Magnetization steps of spins 1/2 on a triangulated polyhedron with 12 vertices

All 12 sites have spin s = 1/2. H = Σ J Sᵢ·Sⱼ over 30 bonds:
J = 1 on the path 1–2–…–12, 1–4, 1–8, 1–9, 2–4, 2–7, 2–8, 3–5, 3–7, 4–9, 4–10, 5–7, 5–10, 6–10, 6–11, 7–11, 8–11, 8–12, 9–12, 10–12
Bound the lowest energy E(S) of each total spin. With M the total Sᶻ, which M are provably the ground state's in H − hM?

Bounds on E(S) are rounded outwards (lower ones down, upper ones up). Gaps, steps and percentages come from the printed numbers.

The polarized state has E(6) = 30×0.25 = 7.5. A magnon Σ uᵢS⁻ᵢ lowers this by ε if εuᵢ = Σⱼ J sⱼ(uᵢ − uⱼ). Here Σⱼ J sⱼ is 2 on {1,3,6,12}, 2.5 on {2,5,9,11} and 3 on {4,7,8,10}, which leads to ε(ε − 2)²(ε − 3)⁴(ε − 4)(ε² − 5ε + 9/2)² = 0. The largest ε is 4. Magnons are bosons whose hard cores and SᶻSᶻ repulsion (J > 0) only raise the energy, so E(6 − k) ≥ 7.5 − 4k, and ε is the saturation field. A mode with this ε has u = 1 on {2,5,9,11} and −1 on {4,7,8,10}, and 0 elsewhere.

For S = 3, split H − 3M into solvable pieces and their symmetry images, whose minima add up to a lower bound. S(A) sums the spins on the sites A. M′ is a piece's own M:
  0.25 S(1,2,4)² − 0.75M′ is least at spin 1/2: 0.25×0.75 − 0.75×(1/2) = −0.1875 [8 images]
  0.25 S(1,2,8)² − 0.75M′ is least at spin 1/2: 0.25×0.75 − 0.75×(1/2) = −0.1875 [8 images]
  0.25 S(2,7,8)² is least at spin 1/2: 0.25×0.75 = 0.1875; likewise S(4,5,10)², S(4,9,10)² and S(7,8,11)²
Bonds in several pieces get their full J: 2×0.5 = 1 on 1–2, 1–4, 2–4, 2–7, 4–10 (and bonds equivalent by symmetry). The pieces' fields total 4×0.75 = 3 on every site. Subtract the squares' s(s+1) terms, 11.25. The sum is −8×0.1875 − 8×0.1875 + 4×0.1875 − 11.25 = −13.5, so at M = S, E(S) ≥ −13.5 + 3S.

A moment bound minimizes ⟨H⟩ requiring only ⟨O†O⟩ ≥ 0 for spin polynomials O of a given degree (at degree 3, scalars and vectors on connected sites), and that S² acts as S(S+1) in the moments used. From degree 2 it also uses two facts about a sector's lowest state: ⟨[H, Sᵢ·Sⱼ×Sₖ]⟩ = 0, and ⟨[O, [H, O]]⟩ ≥ 0 for O = Σ c Sᵢ·Sⱼ. At S = 3 the sizes are 13 (<0.1 s), 225 (0.2 s) and 1697 (3 s) moments. Certified bounds on E(S), with the pieces retuned for each S:
S | multiplets | magnons ≥ | pieces ≥ | degree 1 ≥ | degree 2 ≥ | degree 3 ≥ | trial ≤
5 | 11 | 3.500 | 3.093 | −2.494 | 3.424 | 3.499 | 3.500
4 | 54 | −0.500 | −1.313 | −5.373 | −0.146 | −0.035 | −0.032
3 | 154 | −4.500 | −4.500 | −7.501 | −2.829 | −2.693 | −2.633
2 | 275 | −8.500 | −7.500 | −8.946 | −4.754 | −4.674 | −4.639
1 | 297 | −12.500 | −7.500 | −9.793 | −5.834 | −5.624 | −5.414
0 | 132 | −16.500 | −7.500 | −10.025 | −6.264 | −6.023 | −5.989

Relative to the spectrum's width, about 7.5 + 5.989 = 13.489, the worst gaps to the trial energies are 78% for magnons (at S = 0), 21% for pieces (at S = 2), 44% for degree 1 (at S = 5), 3.1% for degree 2 (at S = 1) and 1.6% for degree 3 (at S = 1).

M = S is lowest wherever its trial energy − hS is below the lower bound − hS′ of every other spin S′. That proves these steps below saturation:
  M = 0 between h = 0 and −5.624 + 5.989 = 0.365
  M = 1 between h = −5.414 + 6.023 = 0.609 and −4.674 + 5.414 = 0.74
  M = 2 between h = −4.639 + 5.624 = 0.985 and −2.693 + 4.639 = 1.946
  M = 3 between h = −2.633 + 4.674 = 2.041 and −0.035 + 2.633 = 2.598
  M = 4 between h = −0.032 + 2.693 = 2.661 and 3.5 + 0.032 = 3.532
  M = 5 between h = 3.5 + 0.035 = 3.535 and 7.5 − 3.5 = 4
The widest of these, at 1/3 of the full M, spans 24% of the saturation field.